Diffusion coefficient of a lattice gas whose particles have two internal states

Each site of an infinite chain is empty (0) or holds one particle, in state X or Y. Strings of adjacent sites change at these rates:
X0 ⇌ 0X: 2 both ways
XY ⇌ YX: 2 both ways
X ⇌ Y: 1/4 both ways
XX ⇌ YY: 1 both ways
In equilibrium the sites are independent, and 0, X, Y have probabilities 1/3, 1/3, 1/3. Particles are conserved, so there is no gap: if nothing else is conserved, hydrodynamics predicts that a wave of small wave number k relaxes at the rate Dk². Bound the Green–Kubo coefficient D.

Bounds are rounded outwards (lower ones down, upper ones up). Percentages come from the printed bounds, and the one after “at least” is rounded down.

The density is 2/3, and the particle number's variance per site is χ = 2/9. By the Varadhan–Spohn formula, Dχ is the infimum of ΣPc(d + δG)². The sum is over the forward moves, of probability P, rate c and particle displacement d, and δG is the change in any weighted count G of local patterns. G = 0 gives Dχ ≤ (1/9)(2) = 2/9, so D ≤ 1.

Upper bounds. Let N count a pattern, with * for any site. Scaling one count optimally removes b²/A, where b = ΣPc·d·δG and A = ΣPc·δG². For G = N(XY) − N(YX), the flux Pc splits by (d, δG), apart from (0, 0), as (0, −2): 2/81, (0, −1): 23/162, (0, 1): 7/162, (1, 0): 8/81, (1, 1): 8/81, (1, 2): 2/81. The distinct gains from a pattern of up to 3 sites that contains no 0, alone or less its mirror image:
G | b | A | D ≤
N(XY) | 2/27 | 23/81 | 0.9131
N(XXY) | 2/81 | 461/2916 | 0.9827
N(XY) − N(YX) | 4/27 | 13/27 | 0.7949
N(XXY) − N(YXX) | 4/81 | 91/486 | 0.9414
Together, N(XY) − N(YX) and N(X*Y) − N(Y*X) have A = [[39,−12], [−12,43]]/81 and b = (4/27, 0). The weights −A⁻¹b = (−172/511, −48/511) remove b·A⁻¹b, and give D ≤ 0.7757.

Lower bounds. Take other reversible rates a, of either sign, on the same moves, such that forward minus backward rates in a window equal h(window less its last site) − h(window less its first). Then ΣPa·δG = 0 for every G, and Cauchy–Schwarz gives Dχ ≥ (ΣPad)²/Σ(Pa²/c).
With each rule padded to 2 sites (an odd extra site goes on the right), take a = 18 for X0→0X, 17 for XY→YX, 1 for XX→YX, 1 for XY→YY, −1 for XX→YY, and otherwise 0. Then h = 18[X], where brackets test a pattern. So Dχ ≥ (2)²/(631/18), and D ≥ 324/631.
With each rule padded to 3 sites (an odd extra site goes on the right), take a = 32 for X00→0X0, 32 for X0X→0XX, 32 for X0Y→0XY, 24 for XY0→YX0, 19 for XYX→YXX, 19 for XYY→YXY, 6 for 0XX→0YX, 6 for 0XY→0YY, −2 for XX0→XY0, −1 for XXX→XYX, −1 for XXY→XYY, −2 for YX0→YY0, −1 for YXX→YYX, −1 for YXY→YYY, −4 for XX0→YY0, 1 for XXX→YYX, 1 for XXY→YYY, and otherwise 0. Then h = 32[X*] − 6[XX] − 6[XY] + 6[YX] + 6[YY]. So Dχ ≥ (32/9)²/(2539/27), and D ≥ 0.6049.

Optimizing over all patterns, or all such rates, within a window:
sites | independent choices of a | D ≥ | D ≤ | seconds
2 | 2 | 0.5135 | 0.7949 | <0.01
3 | 6 | 0.6050 | 0.7730 | 0.01
4 | 19 | 0.7381 | 0.7698 | 0.09
5 | 55 | 0.7531 | 0.7690 | 0.9
6 | 168 | 0.7627 | – | 1

So 0.7627 ≤ D ≤ 0.7690, a width of 0.82% of the upper bound. The uncorrelated estimate G = 0 is too high by at least 30%. With the same rates at other densities (a on 5 sites, G on 4):
density | bound from G = 0 | D ≥ | D ≤
2/11 | 1.000 | 0.9276 | 0.9342
2/5 | 1.000 | 0.8459 | 0.8588
6/7 | 1.000 | 0.6906 | 0.7072
18/19 | 1.000 | 0.6616 | 0.6777